22 particles with the logarithmic repulsion −ln r in a periodic 2D cell

22 identical classical particles lie in a periodic cell of area 22, which is a 1 : 2 rectangle. They and their images interact by v(r) = −ln r, in a uniform neutralizing background. Enclose e₀, the least value of the energy per particle e.

Bounds, including those on the frustration, are rounded outwards (lower ones down, upper ones up). Gaps come from the printed bounds.

The edges are 3.317, 6.633, and the wave exp(2πik·x) with indices (n₁ n₂) has k² = q/44, where q = 4n₁² + n₂². Take Ewald's split v = s + w with s = ½E₁(πr²), and let a hat denote the Fourier transform. Then e = b + ½ Σ s(r) + ½ Σ m ŵ(k). The first sum is over a particle's partners and images, averaged over particles, and the second over k ≠ 0, with m = |Σ exp(2πik·x)|²/484. The constant is b = [−ŝ(0) − w(0)]/2 = −0.680486. Both sums are nonnegative, so e₀ ≥ −0.6805.

A Bravais lattice fits if its reciprocal basis has integer indices with determinant ±22. The best found are:
basis | q | first three r (partners) | ½ Σ s | ½ Σ m ŵ | e, at most
(2 5) (2 −6) | 41, 52 | 0.965 (2), 1.087 (2), 1.215 (2) | 0.01073 | 0.01348 | −0.65627
(1 6) (3 −4) | 40, 52 | 0.953 (2), 1.087 (2), 1.243 (2) | 0.01122 | 0.01417 | −0.65509
(3 −1) (1 7) | 37, 53 | 0.917 (2), 1.098 (2), 1.348 (2) | 0.01310 | 0.01683 | −0.65055
(2 4) (2 −7) | 32, 65 | 0.853 (2), 1.215 (2), 1.288 (2) | 0.017927 | 0.023857 | −0.6387
The best of 304 numerical descents is lower by 0.00088. A particle's nearest partners average 0.091 at 0.93, 0.18 at 0.96, 0.36 at 0.97–0.98, 1.45 at 0.99–1.03, 1.64 at 1.05–1.08 and 0.45 at 1.10, and its verified energy gives e₀ ≤ −0.65715.

Following Delsarte and Yudin, move a function g(x) = Σ g_k cos(2πk·x)/22 from the first sum to the second. Both stay nonnegative if g lies below s summed over images and g_k ≥ −ŵ(k), and the bound rises by [g₀ − g(0)]/2. Linear programs find g, and Taylor bounds on boxes prove the inequality. Gaps are relative to the 0.0233 between b and the upper bound. Unused waves have g_k = 0, so their ½ Σ m ŵ is dropped, which is listed for the best trial on the same scale. The relaxed (dual) optimum can give an unused wave an impossible m ≤ −0.002, and the first with k² < 5.5 is named.
q up to | waves | lower bound | gap | dropped | violated | seconds
13 | 20 | −0.6785 | 92% | 56% | m(0 4) = −0.69 | 0.2
29 | 46 | −0.6728 | 67% | 52% | m(2 4) = −0.54 | 0.2
49 | 76 | −0.6687 | 50% | 19% | m(3 5) = −0.23 | 0.4
97 | 146 | −0.66014 | 13% | under 0.1% | m(0 10) = −0.016 | 0.5
145 | 228 | −0.65988 | 12% | under 0.1% | m(1 12) = −0.097 | 1.3
221 | 350 | −0.65986 | 12% | under 0.1% | m(1 15) = −0.068 | 0.9
So −0.65986 ≤ e₀ ≤ −0.65715.

Some waves of the best certificate, with m averaged over those related by symmetry (uncertified; 0 means zero within the solvers' tolerance):
indices | number | q | k | ŵ | ŵ + g_k | m, relaxed | m, trial
(0 1) | 2 | 1 | 0.151 | 6.52 | 6.53 | 0 | 4×10⁻⁷
(0 2) | 2 | 4 | 0.302 | 1.32 | 1.32 | 0 | 4×10⁻⁷
(1 0) | 2 | 4 | 0.302 | 1.32 | 1.32 | 0 | 1×10⁻⁶
(2 3) | 4 | 25 | 0.754 | 0.0470 | 0.0336 | 0 | 0.0060
(2 4) | 4 | 32 | 0.853 | 0.0223 | 0.0110 | 0 | 0.0050
(0 6) | 2 | 36 | 0.905 | 0.0149 | 0.00685 | 0 | 0.0047
(3 0) | 2 | 36 | 0.905 | 0.0149 | 0.00302 | 0 | 5×10⁻⁶
(3 1) | 4 | 37 | 0.917 | 0.0135 | 0.00235 | 0 | 1×10⁻⁵
(1 6) | 4 | 40 | 0.953 | 0.0101 | 0.00255 | 0 | 0.063
(3 2) | 4 | 40 | 0.953 | 0.0101 | 0.00096 | 0 | 0.0017
(2 5) | 4 | 41 | 0.965 | 0.00914 | 0.0017 | 0 | 0.059
(3 3) | 4 | 45 | 1.011 | 0.00626 | 0 | 0.29 | 0.22
(0 7) | 2 | 49 | 1.055 | 0.00432 | 0 | 0.58 | 0.49
(2 6) | 4 | 52 | 1.087 | 0.00329 | 0 | 0.042 | 0.010
(3 4) | 4 | 52 | 1.087 | 0.00329 | 0 | 0.67 | 0.58
(1 7) | 4 | 53 | 1.098 | 0.00300 | 0 | 0.030 | 0.018
(3 5) | 4 | 61 | 1.177 | 0.00147 | 0.00057 | 0 | 0.0035
(0 8) | 2 | 64 | 1.206 | 0.00113 | 0 | 0.35 | 0.18
(4 0) | 2 | 64 | 1.206 | 0.00113 | 0 | 0.068 | 0.0003
(2 7) | 4 | 65 | 1.215 | 0.00104 | 0.00088 | 0 | 0.00070
(4 1) | 4 | 65 | 1.215 | 0.00104 | 3.5×10⁻⁵ | 0 | 0.0086
Over all waves, and from unrounded values, the trial's ½ Σ (ŵ + g_k) m is 76% of the gap, with 15% from (2 3), and its pairs' s − g is the rest.

The infinite triangular crystal has e = −0.660559. This cell provably frustrates it, by between 0.00069 and 0.0035 per particle.